Error bounds on the Cl–Cl midpoint density in dichlorine

Dichlorine, Cl₂, has a bond of 2.01 Å along z. Ĥ is the Coulomb Hamiltonian of 12 electrons (22 more are frozen) in 9 orbitals: 4σu² 5σg² 2πu⁴ 2πg⁴ of Hartree–Fock (RHF) in cc-pVTZ, and the span of their 3 most occupied MP2 natural virtuals. Its rounded integrals define a finite-basis problem, not the continuum one. Energies are in mEh, with totals counted from E(RHF) = −918.998 Eh. The Fock levels are 4σu −1017, 5σg −593, 2πu −566, 2πg −445, 5σu 108 and 3πu 556. Percentages are uncertified weights of vectors in excitations i → a of the RHF determinant (only the largest are listed).

ψ is the lowest of 362 ¹Ag states (in D₂h), and A is the Cl–Cl midpoint density, the density of all electrons halfway between those nuclei (in a₀⁻³). Operators are projected on these states. Enclose ⟨A⟩ in ψ from the means E, a and standard deviations σ, Δ of Ĥ, A in trial states φ: the normalized Møller–Plesset wavefunctions through a given order. A sharp floor under the second level may be used. Bounds are rounded outwards. Widths are taken from the printed bounds; other table entries, intermediate steps and diagnostics use unrounded values.

As an exception, ratios quoted in the text come from the printed numbers. Bounds on sin θ are rounded up, and the worst-case cos θ down.

The one-electron matrix of A has the rounded eigenvalues 0 (×8), 0.04756, and the frozen electrons add 0.06886. Filling the unrounded ones from either end with 6 pairs gives A₋ = 0.0688 ≤ A ≤ A₊ = 0.164. The determinant is an eigenstate of A, with Δ = 0, and its σ² = 306² is 31% 5σg 2πg → 5σu 3πu, 16% 5σg² → 5σu² and 13% 2πg² → 3πu². The second ¹Ag level (84% 2πg² → 5σu²), rounded down, is β = 351. A verified Cholesky factorization of Ĥ − β plus a rank-one term proves that only ψ lies below it (this step needs the whole matrix, and is not timed below).

Write ψ = φ cos θ + χ sin θ, with χ ⊥ φ. Any admixture of levels above β adds to the spread of φ's energy, so (Temple, Eckart) tan θ ≤ σ/(β − E), which for order 1 is 92.45/(351 + 55.6): at worst, sin θ = 0.2218 and cos θ = 0.9750. If B ⪰ 0 has mean b in φ, Cauchy–Schwarz gives ⟨B⟩ ≥ ⟨ψ|B|φ⟩²/b ≥ (b cos θ − Δ sin θ)²/b for a positive bracket (Weinhold). Here a = 0.16270 and Δ = 0.009910. For B = A − 0.0688 the bracket is 0.09390×0.9750 − 0.009910×0.2218 = 0.08935, so ⟨A⟩ ≥ 0.0688 + 0.08935²/0.09390 ≈ 0.1538. For B = 0.164 − A the bracket is 0.00130×0.9750 − 0.009910×0.2218 = −0.00093, which adds nothing to A₊.

The same steps for each trial state, with the milliseconds taken to find it, give:
φ | dimension | ms | E | σ | a | Δ | sin θ ≤ | lower | upper
RHF | 1 | <0.1 | 0.0 | 306 | 0.16398 | 0 | 0.657 | 0.1229 | A₊
order 1 | 34 | 0.2 | −55.6 | 92.5 | 0.16270 | 0.00991 | 0.222 | 0.1538 | A₊
order 2 | 249 | 0.2 | −59.6 | 27.0 | 0.16214 | 0.0121 | 0.0657 | 0.1601 | 0.1634
order 3 | 362 | 0.3 | −60.0 | 9.22 | 0.16192 | 0.0128 | 0.0225 | 0.1612 | 0.1625
order 4 | 362 | 0.3 | −60.1 | 3.29 | 0.16185 | 0.0131 | 0.00800 | 0.16163 | 0.16206
order 6 | 362 | 0.4 | −60.1 | 0.506 | 0.161820 | 0.0132 | 0.00124 | 0.161787 | 0.161853
order 8 | 362 | 0.5 | −60.1 | 0.0870 | 0.161815 | 0.0132 | 0.000212 | 0.161809 | 0.161821

The RHF value, 0.1639818, is first excluded by order 2, and order 8 proves that correlation in this space lowers ⟨A⟩ by 0.002160 to 0.002173 a₀⁻³. The width at order 8 is 0.55% of 0.00217, the distance from RHF's 0.16398 to the uncertified true 0.16181.

Diagonalization (uncertified) gives E₀ = −60.06 and ⟨A⟩ = 0.1618140, and locates the slack. For some of the trial states, the table compares the bound on sin θ that an exact E₀ would allow with the true value, and then shows what the error χ is made of and how much it changes ⟨A⟩:
φ | E − E₀ | Eckart's √((E − E₀)/(β − E₀)) | true sin θ | χ | unsigned cosine of χ and (A − a)φ | linear term, sin 2θ ⟨χ, Aφ⟩ | ⟨A⟩ − a
order 1 | 4.5 | 0.11 | 0.058 | 48% doubles | 0.61 | −0.00071 | −0.00088
order 2 | 0.41 | 0.032 | 0.019 | 62% doubles | 0.69 | −0.00031 | −0.00033
order 3 | 0.053 | 0.012 | 0.0069 | 60% doubles | 0.58 | −0.00010 | −0.00011
order 4 | 0.0076 | 0.0044 | 0.0027 | 66% doubles | 0.54 | −3.9×10⁻⁵ | −3.9×10⁻⁵
order 6 | 0.00021 | 0.00071 | 0.00046 | 71% doubles | 0.50 | −6.0×10⁻⁶ | −6.0×10⁻⁶

At order 2, the bound on sin θ is 3.5 times the truth: it allows for an error only 411 above E₀, while the root-mean-square excitation is 1450.

With order 8's sin θ ≤ 0.000212, other observables are bounded too:
observable | range | RHF | a | Δ | lower | upper
inverse-distance sum at Cl, Σ1/r over the active electrons, with r measured from the Cl nucleus, averaged over the 2 such atoms (in a₀⁻¹) | [5.775, 6.376] | 6.0908 | 6.092039 | 0.0949 | 6.091998 | 6.092079
kinetic energy, ½Σp² over the 12 active electrons (in Eh) | [25.4, 36.2] | 29.8688 | 29.8769 | 1.86 | 29.8761 | 29.8778

Varying Cl–Cl, with new orbitals, order 8 gives:
Cl–Cl | β − E | σ | sin θ ≤ | range | a | Δ | lower | upper
1.70 Å | 654 | 0.0442 | 6.77×10⁻⁵ | [0.169, 0.303] | 0.3011095 | 0.0126 | 0.3011078 | 0.3011113
2.01 Å | 411 | 0.0870 | 0.000212 | [0.0688, 0.164] | 0.161815 | 0.0132 | 0.161809 | 0.161821
2.40 Å | 199 | 0.235 | 0.00118 | [0.0211, 0.0786] | 0.074984 | 0.0136 | 0.074951 | 0.075017
2.70 Å | 107 | 0.624 | 0.00583 | [0.0085, 0.0446] | 0.04005 | 0.0119 | 0.03990 | 0.04019
3.20 Å | 38 | 4.06 | 0.106 | [0.002, 0.0177] | 0.0135 | 0.00686 | 0.0120 | 0.0150

So ⟨A⟩ falls at each step from 1.70 Å to 3.20 Å.